Magnetization steps of spins 1 on a ring of 14

All 14 sites have spin s = 1. H = Σ J Sᵢ·Sⱼ over 14 bonds:
J = 1 on 1–2, 1–14, 2–3, 3–4, 4–5, 5–6, 6–7, 7–8, 8–9, 9–10, 10–11, 11–12, 12–13, 13–14
Bound the lowest energy E(S) of each total spin. With M the total Sᶻ, which M are provably the ground state's in H − hM?

Bounds on E(S) are rounded outwards (lower ones down, upper ones up). Gaps, steps and percentages come from the printed numbers.

The polarized state has E(14) = 14×1 = 14. A magnon Σ uᵢS⁻ᵢ lowers this by ε if εuᵢ = Σⱼ J sⱼ(uᵢ − uⱼ). Here Σⱼ J sⱼ is 2 on every site, which leads to ε(ε − 4)(ε³ − 5ε² + 6ε − 1)²(ε³ − 7ε² + 14ε − 7)² = 0. The largest ε is 4. With each spin split into 2s spins 1/2, magnons are bosons whose hard cores and SᶻSᶻ repulsion (J > 0) only raise the energy, so E(14 − k) ≥ 14 − 4k, and ε is the saturation field. A mode with this ε has u = 1 on {1,3,5,7,9,11,13} and −1 on {2,4,6,8,10,12,14}.

For S = 4, split H − 2M into solvable pieces and their symmetry images, whose minima add up to a lower bound. S(A) sums the spins on the sites A, and a ⊗ b → c gives the sizes of two spins and of their sum. M′ is a piece's own M:
  S₁·S₂ − M′ is least at 1 ⊗ 1 → 0: −2 − 1×0 = −2 [14 images]
The pieces' fields total 2×1 = 2 on every site. The sum is −14×2 = −28, so at M = S, E(S) ≥ −28 + 2S.

A moment bound minimizes ⟨H⟩ requiring only ⟨O†O⟩ ≥ 0 for spin polynomials O of a given degree (at degree 3, scalars and vectors on connected sites), and that S² acts as S(S+1) in the moments used. From degree 2 it also uses two facts about a sector's lowest state: ⟨[H, Sᵢ·Sⱼ×Sₖ]⟩ = 0, and ⟨[O, [H, O]]⟩ ≥ 0 for O = Σ c Sᵢ·Sⱼ. At S = 4 the sizes are 7 (<0.1 s), 194 (0.3 s) and 303 (0.3 s) moments. Certified bounds on E(S), with the pieces retuned for each S:
S | multiplets | magnons ≥ | pieces ≥ | degree 1 ≥ | degree 2 ≥ | degree 3 ≥ | trial ≤
13 | 13 | 10.000 | 10.000 | −2.001 | 9.655 | 9.974 | 10.000
12 | 91 | 6.000 | 6.000 | −5.715 | 5.593 | 5.993 | 6.100
11 | 441 | 2.000 | 2.000 | −9.143 | 1.818 | 2.209 | 2.391
10 | 1638 | −2.000 | −2.000 | −12.286 | −1.669 | −1.289 | −1.063
9 | 4914 | −6.000 | −6.000 | −15.143 | −4.867 | −4.492 | −4.231
8 | 12,285 | −10.000 | −10.000 | −17.715 | −7.773 | −7.405 | −7.117
7 | 26,091 | −14.000 | −14.000 | −20.001 | −10.384 | −10.033 | −9.728
6 | 47,619 | −18.000 | −16.000 | −22.001 | −12.697 | −12.371 | −12.064
5 | 75,075 | −22.000 | −18.000 | −23.715 | −14.706 | −14.415 | −14.115
4 | 102,102 | −26.000 | −20.000 | −25.143 | −16.406 | −16.157 | −15.869
3 | 118,482 | −30.000 | −21.000 | −26.286 | −17.787 | −17.583 | −17.309
2 | 113,841 | −34.000 | −21.000 | −27.143 | −18.828 | −18.672 | −18.422
1 | 83,097 | −38.000 | −21.000 | −27.715 | −19.511 | −19.389 | −19.196
0 | 30,537 | −42.000 | −21.000 | −28.001 | −19.831 | −19.712 | −19.655

Relative to the spectrum's width, about 14 + 19.655 = 33.655, the worst gaps to the trial energies are 66% for magnons (at S = 0), 13% for pieces (at S = 7), 36% for degree 1 (at S = 13), 1.9% for degree 2 (at S = 7) and 0.91% for degree 3 (at S = 6).

M = S is lowest wherever its trial energy − hS is below the lower bound − hS′ of every other spin S′. That proves these steps below saturation:
  M = 0 between h = 0 and −19.389 + 19.655 = 0.266
  M = 1 between h = −19.196 + 19.712 = 0.516 and −18.672 + 19.196 = 0.524
  M = 12 between h = 6.1 − 2.209 = 3.891 and 10 − 6.1 = 3.9
The widest of these, at M = 0, spans 6.7% of the saturation field. The table leaves M = 2, 3, 4, 5, 6, 7, 8, 9, 10, 11 and 13 undecided. The graph is bipartite, so Lieb–Mattis gives S = 0 at h = 0 without any numerics.